When do the charges 1 and −3 bind the state (0,1,2)?

An electron in ℝ³ has H = −½Δ − 1/r_A + 3/r_B in atomic units, with A and B fixed R apart. In ξ = (r_A+r_B)/R and η = (r_B−r_A)/R, that state has axial angular momentum m = 2, no node in ξ and one node in η. We enclose the critical distance R* beyond which its energy E is negative.

Bounds are rounded outwards (lower ones down, upper ones up). Gaps and percentages come from the printed bounds, and the last table's shares are rounded down.

Far apart it is A's n = 4 parabolic state with n₁ = 0 and n₂ = 1, and E ≈ −1/32 + 3/R + 18/R², whose first two terms cancel at R = 96. By scaling, a level once bound stays so as R grows. At zero energy, 2r_Ar_B·H splits into X = −∂(ξ²−1)∂ + 4/(ξ²−1) + 2Rξ and Y = −∂(1−η²)∂ + 4/(1−η²) − 4Rη. The state is bound exactly when X's lowest eigenvalue α and Y's second β have α + β < 0.
Put κ² = 4R and x = κ(ξ−1). Expand in Laguerre functions, f = x e^(−x/2) Σ cₖLₖ⁽²⁾(x), whose squared norms go as the binomials C(k+2,2). X is the diagonal κ(2k+3) + κ²/2 + ¼, plus D†D with D = x d/dx + ½, minus 2κ/(x+2κ). D†D is a sum of squares, Σ ¼C(k+2,2)[k·cₖ₋₁ − (k+3)cₖ₊₁]². The last term is −1 plus more squares, since f²x/(x+2κ) is the minimum of (f−d)² + xd²/(2κ) over a second series d with coefficients dₖ. On series Σ (2l+1)uₗPₗ⁽²⁾(η) of associated Legendre functions, Y has the form Σ C(l+2,4)[(2l+1)(l²+l−4R)uₗ² + 4R(l+3)(uₗ−uₗ₊₁)²]. Dropping squares lowers every eigenvalue, setting coefficients to zero raises it, and the negative pivots of Gaussian elimination count a form's negative eigenvalues. Forms are shown rounded, but their pivots come from the exact ones.

Take κ = 19, so R = 90.25, and drop the squares that reach k ≥ 2 or l ≥ 14. X − 235 leaves a tail ≥ 77.7 and
1.75c₀² + 119.3c₁² + 0.25(3c₁)² + (c₀ − d₀)² + 3(c₁ − d₁)² + 0.07895(d₀ − d₁)²,
with the pivots 1.08 (d₀), 1.82 (c₀), 3.07 (d₁), 122 (c₁), so α ≥ 235. Y + 235 leaves a tail ≥ 84.0 and this matrix:
l | diagonal | to l+1 | pivot
2 | 1205 | −1805 | 1205
3 | 8645 | −10830 | 5941
4 | 34425 | −37905 | 14684
5 | 102025 | −101080 | 4175
6 | 252070 | −227430 | −2.20×10⁶
7 | 549990 | −454860 | 573551
8 | 1095990 | −833910 | 735259
9 | 2037750 | −1429560 | 1.09×10⁶
10 | 3586275 | −2323035 | 1.71×10⁶
11 | 6035315 | −3613610 | 2.89×10⁶
12 | 9784775 | −5420415 | 5.26×10⁶
13 | 7484295 | – | 1.90×10⁶
With one negative pivot, β ≥ −235, so R* ≥ 90.25.

Take κ = 20.5, so R = 105.0625, and zero the coefficients with k ≥ 2 or l ≥ 14. X − 275 leaves the form
−4.125c₀² + 110.6c₁² + 0.25(3c₁)² + 0.75c₀² + 1.5(2c₁)² + (c₀ − d₀)² + 3(c₁ − d₁)² + 0.07317(d₀ − d₁)² + 0.2927d₁²,
with the pivots 1.07 (d₀), −3.31 (c₀), 3.36 (d₁), 119 (c₁), so α < 275. Y + 275 leaves this matrix:
l | diagonal | to l+1 | pivot
2 | 1405 | −2101 | 1405
3 | 10045 | −12608 | 6902
4 | 39825 | −44126 | 16797
5 | 117425 | −117670 | 1505
6 | 288470 | −264758 | −8.91×10⁶
7 | 625590 | −529515 | 633456
8 | 1238790 | −970778 | 796161
9 | 2288550 | −1664190 | 1.10×10⁶
10 | 4002075 | −2.704×10⁶ | 1.50×10⁶
11 | 6693115 | −4.207×10⁶ | 1.80×10⁶
12 | 10785775 | −6.310×10⁶ | 968482
13 | 16842735 | – | −2.43×10⁷
With 2 negative pivots, β < −275, so R* < 105.0625.

With R tuned, longer cuts close in on R*:
Laguerre terms | Legendre terms | R* ≥ | R* < | gap/R* | time
2 | 3 | 31.5 | none | – | 5 ms
2 | 6 | 58 | 1680 | 1630% | 7 ms
2 | 9 | 78 | 119 | 41% | 7 ms
2 | 12 | 95.6 | 100.4 | 4.8% | 7 ms
2 | 15 | 98.72 | 99.53 | 0.81% | 7 ms
3 | 15 | 99.462 | 99.508 | 0.046% | 9 ms
3 | 18 | 99.49762 | 99.49859 | 0.00097% | 9 ms
4 | 18 | 99.49765 | 99.49859 | 0.00094% | 10 ms
6 | 18 | 99.49845 | 99.49856 | 0.00011% | 20 ms
The estimate 96 was 3.5% too small.

Past 99.5, separation at E < 0 encloses the energy:
R | E | share of −1/32, at least | large-R series
110 | [−0.00345, −0.00298] | 9.5% | −0.00249
130 | [−0.00738, −0.00737] | 23% | −0.00711
160 | [−0.0120, −0.0119] | 38% | −0.0118
200 | [−0.0159, −0.0158] | 50% | −0.0158
300 | [−0.0211, −0.0210] | 67% | −0.0211
500 | [−0.0252, −0.0251] | 80% | −0.0252